Effective mass along ∇x from the ground state's density, in an orthorhombic lattice with space group Pbca

In the infinite continuum, H = −∇² + (∇²√ρ)/√ρ has ground state √ρ, where

ρ = 1 + 0.6 C₁ + 0.4 C₂ − 0.6 C₃
C₁ = cos x cos y cos z
C₂ = sin 2x sin y
C₃ = sin 2x cos y sin z

The coordinates are the phases of the reciprocal basis vectors, in which ∇² = ∂x² + 1.5∂y² + 2∂z². For small k along ∇x the lowest band is φ|k|². Bound φ = m/m*, which is also a mean-field condensate's superfluid fraction at this density.

Bounds are rounded outwards (lower ones down, upper ones up). Percentages come from the printed numbers.

For periodic u, the state √ρ exp(iκ(x + u)) has energy κ²J, where J = ⟨ρ|∇(x + u)|²⟩ is a mean over the cell. The best u is exact to order κ², so φ = min J. Subdividing the cell proves 0.15 ≤ ρ ≤ 1.85, so φ ≥ 0.15. By Cauchy–Schwarz, any conserved current also gives a lower bound. A uniform one gives φ ≥ 1/⟨1/ρ⟩ ≥ 0.82, and straight streamlines (Leggett) the mean of each line's harmonic mean, φ ≥ 0.84. At fixed x, ρ averages to 1, so no u(x) improves on φ ≤ 1.

Any u has a residual r = ∇·ρ∇(x + u), and correcting it would lower J by exactly ⟨r (−∇·ρ∇)⁻¹ r⟩. Replacing ρ there by its extremes puts the minimum between J − R/0.15 and J − R/1.85, where R = ⟨r (−∇²)⁻¹ r⟩. These 18 waves are needed, with −∇²f = tf:

wave | t | mean square
f₁ = sin x cos y cos z | 4.5 | 1/8
f₂ = cos 2x sin y | 5.5 | 1/4
f₃ = cos 2x cos y sin z | 7.5 | 1/8
f₄ = sin 2x | 4 | 1/2
f₅ = cos x sin 2y cos z | 9 | 1/8
f₆ = cos x sin 2z | 9 | 1/4
f₇ = sin 2x cos 2y | 10 | 1/4
f₈ = sin 2x cos 2z | 12 | 1/4
f₉ = cos x cos 2y sin 2z | 15 | 1/8
f₁₀ = sin 4x | 16 | 1/2
f₁₁ = cos 3x sin 2y cos z | 17 | 1/8
f₁₂ = cos 3x sin 2z | 17 | 1/4
f₁₃ = sin 2x cos 2y cos 2z | 18 | 1/8
f₁₄ = sin 4x cos 2y | 22 | 1/4
f₁₅ = cos 3x cos 2y sin 2z | 23 | 1/8
f₁₆ = sin 4x sin 2y sin z | 24 | 1/8
f₁₇ = sin 4x cos 2z | 24 | 1/4
f₁₈ = sin 4x cos 2y cos 2z | 30 | 1/8

∇x·∇C₁ = −f₁, ∇x·∇C₂ = 2 f₂ and ∇x·∇C₃ = 2 f₃. So u = 0 has r = −0.6 f₁ + 0.8 f₂ − 1.2 f₃ and R = 0.6²×(1/8)/4.5 + 0.8²×(1/4)/5.5 + 1.2²×(1/8)/7.5 ≈ 0.06309, giving 0.579 ≤ φ ≤ 0.966, which gains nothing from below. Next vary u in f₁, f₂ and f₃.

−∇·(C₁∇f₁) = (1/4) f₄ + (5/8) f₇ + (3/4) f₈ + (9/8) f₁₃
−∇·(C₂∇f₁) = f₅ − 2 f₁₁
−∇·(C₃∇f₁) = (3/8) f₆ + (3/4) f₉ − (7/8) f₁₂ − (5/4) f₁₅
−∇·(C₁∇f₂) = (5/4) f₅ + (9/4) f₁₁
−∇·(C₂∇f₂) = 2 f₁₀ − (11/4) f₁₄
−∇·(C₃∇f₂) = (11/4) f₁₆
−∇·(C₁∇f₃) = (3/4) f₆ + (9/8) f₉ + (5/4) f₁₂ + (13/8) f₁₅
−∇·(C₂∇f₃) = (13/4) f₁₆
−∇·(C₃∇f₃) = f₁₀ + (11/8) f₁₄ − (3/2) f₁₇ − (15/8) f₁₈

With coefficients c₁, c₂ and c₃, J = 1 + 0.15 c₁ − 0.4 c₂ + 0.3 c₃ + 0.5625 c₁² + 1.375 c₂² + 0.9375 c₃². Near its minimum, u = −0.13 f₁ + 0.15 f₂ − 0.16 f₃ has J ≈ 0.9369 and
r = −0.015 f₁ − 0.025 f₂ + 0.0195 f₄ − 0.0605 f₅ + 0.04275 f₆ + 0.04875 f₇ + 0.0585 f₈ + 0.0495 f₉ − 0.216 f₁₀ − 0.3065 f₁₁ + 0.18825 f₁₂ + 0.08775 f₁₃ + 0.033 f₁₄ + 0.2535 f₁₅ + 0.4555 f₁₆ + 0.144 f₁₇ + 0.18 f₁₈.
Then R ≈ 0.00485 (its largest parts being 30% from f₁₀, 22% from f₁₆ and 14% from f₁₁), so 0.904 ≤ φ ≤ 0.935. The best u has the symmetry of ∇x·∇ρ, and all such waves up to a cutoff give:

symmetrized waves in u | J ≤ | φ ≥ | φ ≤ | width/(1 − φ) | time
6 with t ≤ 7.5 | 0.937 | 0.905 | 0.935 | 43% | 1 ms
14 with t ≤ 12.5 | 0.937 | 0.906 | 0.935 | 42% | 11 ms
31 with t ≤ 21.5 | 0.934 | 0.918 | 0.933 | 22% | 10 ms
71 with t ≤ 37.5 | 0.9314 | 0.9288 | 0.9312 | 3.5% | 12 ms
157 with t ≤ 64.5 | 0.93086 | 0.93044 | 0.93082 | 0.55% | 31 ms
351 with t ≤ 109.5 | 0.930767 | 0.930716 | 0.930763 | 0.068% | 41 ms
476 with t ≤ 135.5 | 0.930760 | 0.930735 | 0.930758 | 0.033% | 25 ms

So 1.074393 ≤ m*/m ≤ 1.074420. Second order in ρ − 1 gives 1 − 0.06309, which is provably too high, by about 8.9% of 1 − φ. Along ∇y, φ lies in [0.9623, 0.9624], so that direction is lighter. Along ∇z, φ lies in [0.9644, 0.9645], so that direction is lighter.

Changing the modulation gives:

ρ | second order | certified φ
1 + 0.3 C₁ + 0.2 C₂ − 0.3 C₃ | 0.9842 | [0.9839, 0.9840]
1 + 0.4 C₂ − 0.6 C₃ | 0.9469 | [0.9435, 0.9436]
1 + 0.6 C₁ − 0.6 C₃ | 0.9660 | [0.9635, 0.9636]
1 + 0.6 C₁ + 0.4 C₂ | 0.9609 | [0.9590, 0.9591]